A donor with mass ratio 5 in a cavity of radius 3, odd in z: a moment bootstrap for the energy, and which identities to add

An electron moves at distance r from a charge 1 fixed at the origin, and at distance ρ from the z axis. Its mass is 5 along z and 1 across, so throughout, the z terms of ∇² and of products of gradients are divided by 5. A hard wall confines it to r ≤ 3. E is the lowest level with angular momentum 0 about the z axis that is odd in z. In the crystal's effective atomic units
  H = −∇²/2 + V, with V = −1/r.
A large variational calculation gives E ≈ −0.162569 (computed). The task is to prove a lower bound without a basis set.

The configurations are 0 ≤ ρ ≤ r ≤ 3. The lowest state is unique and has no nodes beyond those that its symmetry forces, so it is χ times a function of r and ρ, where χ = z. As ∇²χ = 0, ∇²(χf) = χΔf, where Δf = ∇²f + 2∇χ·∇f/χ. Then
  |∇r|² = 1/5 + 4ρ²/(5r²), |∇ρ|² = 1, ∇r·∇ρ = ρ/r, Δr = 12/(5r) − 4ρ²/(5r³), Δρ = 1/ρ.

Let ψ be the lowest state, ⟨X⟩ the mean of X with weight |ψ|², and g = ∇ ln(ψ/χ). For any function f, ⟨f(H − E)⟩ = 0, which after integrating by parts reads
  ⟨f|g|²/2 + f(V − E) − Δf/4⟩ = 0.
For any vector field Y, integrating by parts gives
  ⟨Y·g + div Y/2⟩ = 0,
where div includes the weight |χ|², so that div(h∇v) = ∇h·∇v + hΔv. Here Y and ∇f must stay bounded near the charges, have no jumps, and grow at most like a power, so that no boundary term is left. The bootstrap keeps a few of these identities, forgets that they come from a wave function, and allows any probability distribution of the configuration and of g that satisfies them. The bound is the lowest energy of any allowed distribution. An identity that this distribution already satisfies can't improve it alone. One that it violates may not either, if other distributions tie with it. To prove a bound, add the identities with multipliers, so that f and Y become sums. Completing the square in g gives
  ⟨f(V − E) − Δf/4 + div Y/2 − |Y|²/(2f)⟩ ≤ 0, provided that f ≥ 0.
So if the function in these brackets is nowhere negative with E₀ in place of E, then (E − E₀)⟨f⟩ ≥ 0, and E ≥ E₀. “Proved” means that this was verified rigorously for all configurations by Bernstein subdivision. Proved bounds are rounded down, and the gaps and their percentages come from the bounds and E as printed. Limits are for ε → 0⁺, and a vanishing probability can still add to a mean that is large there. The distributions are rounded, so they meet even the kept identities only to within about 3% of their terms.

Each round scans a list of 16 simple identities for single additions, taking each f with its matching Y. It also looks for groups, by adding all the identities up to some degree and, if they gain, dropping the least useful in turn. It sets aside additions that gain too little, are numerically doubtful, or would bring more than 6 new identities or 17 in all. Of the rest it keeps the one with the largest estimate of ln(old gap/new gap)/(n + 1), even if another has a better bound. Here n is the number of identities added, and the gap is to the computed E. Any other additions shown are picked afterwards, and only if their bounds are worse and don't nearly tie. The tests on the distributions also come afterwards, and play no part in the choice.

Start with (1) and (2):
  (1) f = 1: ⟨|g|²⟩/2 − ⟨1/r⟩ − E = 0.
  (2) Y = ∇r: ⟨∇r·g⟩ + 6⟨1/r⟩/5 − 2⟨ρ²/r³⟩/5 = 0.
With f = 1 and Y = 1.25∇r, E ≥ −0.79 is proved, which leaves a gap of 0.63 to the computed E.
The allowed distribution with the lowest energy is about this one (computed), which no wave function has:
  probability 1 at r = 1, ρ = 1 (perpendicular to the axis), with g = −1.25∇r
  probability 0.56ε at r = ε, ρ = ε (at the origin, perpendicular to the axis), with g = −1.25∇r

Round 1. Some of the candidate identities, tested on this distribution with E = −0.79:
  (3) Y = r∇r: ⟨r∇r·g⟩ + 13/10 = 0.
    Here the left side is −1.25 + 1.30 ≈ 0.05.
  (4) Y = ρ∇ρ: ⟨ρ∇ρ·g⟩ + 1 = 0.
    Here the left side is −1.25 + 1.00 ≈ −0.25.
  (5) f = r: ⟨r|g|²⟩/2 − 3⟨1/r⟩/5 + ⟨ρ²/r³⟩/5 − 1 − E⟨r⟩ = 0.
    Here the left side is 0.78 − 0.94 + 0.31 − 1.00 + 0.79 ≈ −0.06.
Adding identities to those kept so far would give (computed):
  (3): no gain (meaning under about 1% of what is left to gain)
  (3), (4) and (5): E ≥ −0.48
  (4): no gain
Keep (3), (4) and (5). Leaving one of them out would give, for example (computed):
  (3) and (4) alone: E ≥ −0.60
  (4) and (5) alone: E ≥ −0.69
With f = 1 + 2.54r and Y = (2.7 + 7r)∇r − 4.4ρ∇ρ, E ≥ −0.49 is proved, which leaves a gap of 0.33.
The allowed distribution with the lowest energy is about this one (computed), which no wave function has:
  probability 0.68 at r = 0.38, ρ = 0.38 (perpendicular to the axis), with g = −2.73∇r + 0.851∇ρ
  probability 0.18 at r = 3, ρ = 0 (at the wall, along the axis), with g = −2.75∇r
  probability 0.14 at r = 3, ρ = 3 (at the wall, perpendicular to the axis), with g = −2.75∇r + 1.53∇ρ

Round 2. Some of the candidate identities, tested on this distribution with E = −0.49:
  (6) f = r²: ⟨r²|g|²⟩/2 − 13/10 − ⟨r⟩ − E⟨r²⟩ = 0.
    Here the left side is 2.34 − 1.30 − 1.22 + 1.46 ≈ 1.28.
  (7) f = ρ²: ⟨ρ²|g|²⟩/2 − 1 − ⟨ρ²/r⟩ − E⟨ρ²⟩ = 0.
    Here the left side is 1.11 − 1.00 − 0.68 + 0.67 ≈ 0.10.
  (8) Y = r²∇r: ⟨r²∇r·g⟩ + 7⟨r⟩/5 + 2⟨ρ²/r⟩/5 = 0.
    Here the left side is −2.61 + 1.71 + 0.27 ≈ −0.63.
  (9) Y = rρ∇ρ: ⟨rρ∇ρ·g⟩ + ⟨r⟩ + ⟨ρ²/r⟩/2 = 0.
    Here the left side is −1.72 + 1.22 + 0.34 ≈ −0.16.
Adding identities to those kept so far would give (computed):
  (8): E ≥ −0.47
  (9): no gain
  (6) and (7): E ≥ −0.37
Keep (6) and (7). Leaving one of them out would give, for example (computed):
  (6) alone: E ≥ −0.43
  (7) alone: no gain
With f = 1 + 1.5r + 0.8r² − 0.8ρ² and Y = (2.04 + 6r)∇r − 4.62ρ∇ρ, E ≥ −0.37 is proved, which leaves a gap of 0.21.
The allowed distribution with the lowest energy is about this one (computed), which no wave function has:
  probability 0.4 at r = 1.8, ρ = 0 (along the axis), with g = −2.04∇r
  probability 0.3 at r = 0.39, ρ = 0.39 (perpendicular to the axis), with g = −2.76∇r + 1.14∇ρ
  probability 0.3 at r = 2.4, ρ = 2.4 (perpendicular to the axis), with g = −3.57∇r + 2.41∇ρ

Round 3. Some of the candidate identities, tested on this distribution with E = −0.37:
  (9) as above.
    Here the left side is −2.08 + 1.56 + 0.42 ≈ −0.10.
  (8) as above.
    Here the left side is −2.61 + 2.18 + 0.33 ≈ −0.10.
  (10) f = r³: ⟨r³|g|²⟩/2 − 21⟨r⟩/10 − 3⟨ρ²/r⟩/5 − ⟨r²⟩ − E⟨r³⟩ = 0.
    Here the left side is 3.78 − 3.27 − 0.50 − 3.07 + 2.40 ≈ −0.66.
  (11) Y = rρ²∇r: ⟨rρ²∇r·g⟩ + 23⟨ρ²⟩/10 = 0.
    Here the left side is −4.84 + 4.08 ≈ −0.76.
  (12) f = rρ²: ⟨rρ²|g|²⟩/2 − ⟨r⟩ − 8⟨ρ²/r⟩/5 + ⟨ρ⁴/r³⟩/5 − ⟨ρ²⟩ − E⟨rρ²⟩ = 0.
    Here the left side is 2.81 − 1.56 − 1.34 + 0.17 − 1.77 + 1.54 ≈ −0.15.
Adding identities to those kept so far would give (computed):
  (9): no gain
  (8): E ≥ −0.363
  (11): E ≥ −0.360
  (8), (9), (10) and (12): E ≥ −0.282
Keep (8), (9), (10) and (12). Leaving one of them out would give, for example (computed):
  (8), (9) and (10) alone: E ≥ −0.306
  (8), (9) and (12) alone: E ≥ −0.358
With f = 1 + 2.47r + 0.9r² − 1.2ρ² − 0.6r³ + 0.4rρ² and Y = (2.51 + 10r − 3.4r²)∇r + (2.5rρ − 8.03ρ)∇ρ, E ≥ −0.287 is proved, which leaves a gap of 0.12.
One more round was tried, but did not end in a better proved bound.

With 11 identities, the gap is 20% of the first one.